The best order of 5 unequal ions in a linear harmonic trap

5 classical particles move on the x axis: 2 of kind A (charge q = 1, trap energy 0.5x²), 1 of kind B (charge q = 2, trap energy x² − x), 1 of kind C (charge q = 3, trap energy 1.5x²) and 1 of kind D (charge q = 4, trap energy 2x²). A pair at distance r adds qq′/r. Find the order in the ground state, and enclose its energy E₀.

Bounds, including the cost of other orders, are rounded outwards (lower ones down, upper ones up), and the closest rival's energy down and its slack up. Percentages come from the printed bounds.

In a fixed order each pair energy is convex in x′ − x, so it lies above its tangent at trial positions, a constant force qq′/r². The particles then decouple. With G the net force on one from the others and the linear term, minimizing kx²/2 − Gx, where k = q, gives E ≥ E_trial − Σ (kx − G)²/(2k) for that whole order. Take AADCB at −2.64, −1.8, −0.58, 0.96, 2.43. For each later particle, a row gives the distance, the pair energy and the force on that particle.
A₁ | 0.84, 1.190476, 1.4172 | 2.06, 1.941748, 0.9426 | 3.6, 0.833333, 0.2315 | 5.07, 0.394477, 0.0778
A₂ | 1.22, 3.278689, 2.6874 | 2.76, 1.086957, 0.3938 | 4.23, 0.472813, 0.1118
D₃ | 1.54, 7.792208, 5.0599 | 3.01, 2.657807, 0.883
C₄ | 1.47, 4.081633, 2.7766
particle | G | kx | slack
A₁ | −2.6691 | −2.64 | 0.00042
A₂ | −1.7758 | −1.8 | 0.00029
D₃ | −2.3129 | −2.32 | 6.3×10⁻⁶
C₄ | 2.9086 | 2.88 | 0.00014
B₅ | 4.8492 | 4.86 | 2.9×10⁻⁵
The rows' pair energies sum to 4.360034 + 4.838459 + 10.450015 + 4.081633, and the trap adds 10.634900. The minimum for AADCB is therefore in [34.36415, 34.36505].

trial for AADCB | lower | upper | gap/E₀
equal spacing 1.3 from −2.9, matched to the equilibrium | 31.1 | 35.3 | 12%
equilibrium rounded to 0.1 | 34.18 | 34.40 | 0.64%
equilibrium rounded to 0.01 | 34.36415 | 34.36505 | 0.0026%
equilibrium rounded to 0.001 | 34.364892 | 34.364911 | 5.5×10⁻⁵%

The closest rival, ACDAB, taken at −2.55, −1.3, 0.26, 1.44, 2.48, has the unbalanced forces −0.018, 0.07, −0.098, 0.046, 0.011, so it can't go below its energy less its slack, 34.3913 − 0.0033 = 34.388. Certifying all 60 orders at their equilibria, in interval arithmetic, took 0.07 s. The table has the lowest 14 and the highest two.
rank | order | spacings | E, at least
1 | AADCB | 0.85, 1.22, 1.54, 1.47 | 34.364907
2 | ACDAB | 1.26, 1.55, 1.19, 1.04 | 34.3909
3 | AACDB | 0.83, 1.08, 1.53, 1.63 | 34.4336
4 | ADCAB | 1.41, 1.53, 1.05, 1.02 | 34.530
5 | ACADB | 1.24, 1.01, 1.12, 1.62 | 34.617
6 | ADACB | 1.40, 1.12, 1.00, 1.45 | 34.671
7 | CADAB | 1.06, 1.13, 1.18, 1.03 | 34.852
8 | ACDBA | 1.26, 1.56, 1.48, 1.02 | 34.865
9 | CDAAB | 1.62, 1.11, 0.69, 0.99 | 34.949
10 | ADCBA | 1.41, 1.54, 1.32, 1.01 | 34.978
11 | CAADB | 1.02, 0.66, 1.08, 1.61 | 35.195
12 | DACAB | 1.14, 0.99, 1.03, 1.01 | 35.236
13 | DCAAB | 1.55, 0.97, 0.68, 0.98 | 35.304
14 | CADBA | 1.07, 1.14, 1.47, 1.02 | 35.321
59 | BAACD | 0.84, 0.63, 0.92, 1.51 | 40.05
60 | BCAAD | 1.23, 0.92, 0.62, 1.08 | 40.06
The first equilibrium's energy is at most 34.364908. So 34.364907 ≤ E₀ ≤ 34.364908, and the ground state is AADCB. Any other order costs at least 0.025 more, about 0.073% of E₀.